A strict-correlation bound on the ground state of three electrons hopping on 5 sites of a simple cubic lattice

A finite lattice model has three spin-polarized electrons, at most one per site. The sites are A (0,1,0), B (0,0,1), C (1,0,1), D (2,0,1), E (0,1,1). The screened pair energy 200 exp(−r/3)/r is rounded to w = 143, 88, 65, 51, 42, 36 at squared distances r² = 1, 2, 3, 4, 5, 6. An attraction −w to A (−200 on the site itself) gives the rounded site energies v = A −200, B −88, C −65, D −36, E −143. With n_i counting the particles on site i, the Hamiltonian is Ĥ = T + Σ v_i n_i + W, where W is the total repulsion and T hops with amplitude −t = −50 along the bonds AE, BC, BE, CD. E₀ is its lowest eigenvalue.

Bounds are rounded outwards (lower ones down, upper ones up). Gaps come from the printed numbers.

The pair energies are
   B   C   D   E
A 88  65  36 143
B    143  51 143
C        143  88
D             42

Upper bounds. Without hopping, the best configuration (list of occupied sites) is ADE, with repulsion 36 + 143 + 42 = 221 and site energy −379, so E₀ ≤ −158. A trial vector from diagonalizing 10 states gives E₀ ≤ −245.04, with ⟨n⟩ = A 0.96, B 0.52, C 0.25, D 0.78, E 0.49. Gaps are relative to the 87.04 that hopping gains.

Lower bounds. For any potential u, Ĥ = (T + Σ (v_i + u_i) n_i) + (W − Σ u_i n_i). The first part describes free fermions, and is at least the sum of its lowest filled levels, which are rounded down here. The second is classical, and is at least its minimum over the 10 configurations.
1. Take u = 0. The filled levels sum to −234.54 − 157.26 − 107.66 = −499.46. The classical minimum is 175, at ABD. So E₀ ≥ −324.46 (gap 91%).
2. Take u = −v, which leaves bare hopping. The filled levels sum to −86.61 − 50.00 + 0.00 = −136.61. The classical minimum is 221 − 379 = −158, at ADE. So E₀ ≥ −294.61 (gap 57%).
3. Take the mean field of the trial occupations, Σ_{j≠i} w_ij ⟨n_j⟩, rounded and shifted: u = (43, 113, 174, 0, 149). The filled levels sum to −172.17 − 56.97 − 27.76 = −256.90. The classical minimum is 296 − 366 = −70, at ACE. So E₀ ≥ −326.90 (gap 94%).
4. Maximize over u, which is Kohn–Sham theory with the strictly correlated functional, and round: u = (28, 43, 75, 0, 89). The filled levels sum to −192.80 − 105.03 − 60.01 = −357.84. The classical minimum is 175 − 71 = 104, at ABD (tied with ACE, ADE and BDE). So E₀ ≥ −253.84 (gap 10%).

Before u is rounded, mixtures of the free ground states and of the classical minima share one density, A 0.96, B 0.56, C 0.32, D 0.68, E 0.49 (uncertified; rounding makes them total 3.01). The determinant of the filled levels is itself a trial state, with energy at most −240.6. The gap of 8.80 has two sources: the trial vector lies 2.62 above step 4's sum of levels and 6.18 above its classical minimum. Eight of the vector's likeliest configurations are
configuration | repulsion W | Σu | W − Σu above its minimum | probability
ABD | 88 + 36 + 51 = 175 | 71 | 0 | 0.395
ADE | 36 + 143 + 42 = 221 | 117 | 0 | 0.317
ACE | 65 + 143 + 88 = 296 | 192 | 0 | 0.124
ABC | 88 + 65 + 143 = 296 | 146 | 46 | 0.078
ACD | 65 + 36 + 143 = 244 | 103 | 37 | 0.034
BDE | 51 + 143 + 42 = 236 | 132 | 0 | 0.032
ABE | 88 + 143 + 143 = 374 | 160 | 110 | 0.0088
BCE | 143 + 143 + 88 = 374 | 207 | 63 | 0.0050

Changing the hopping, with u optimized anew and each gap relative to that hopping's gain:
t | E₀ ≥, with u = 0 | E₀ ≥, best u | E₀ ≤ | gap
3 | −256.4 | −159.1291 | −159.1078 | 1.9%
8 | −258.8 | −164.578 | −164.131 | 7.3%
30 | −286.3 | −207.05 | −201.58 | 13%
50 | −324.5 | −253.84 | −245.04 | 10%
80 | −392.6 | −328.41 | −317.08 | 7.1%
300 | −972.6 | −909.95 | −898.45 | 1.6%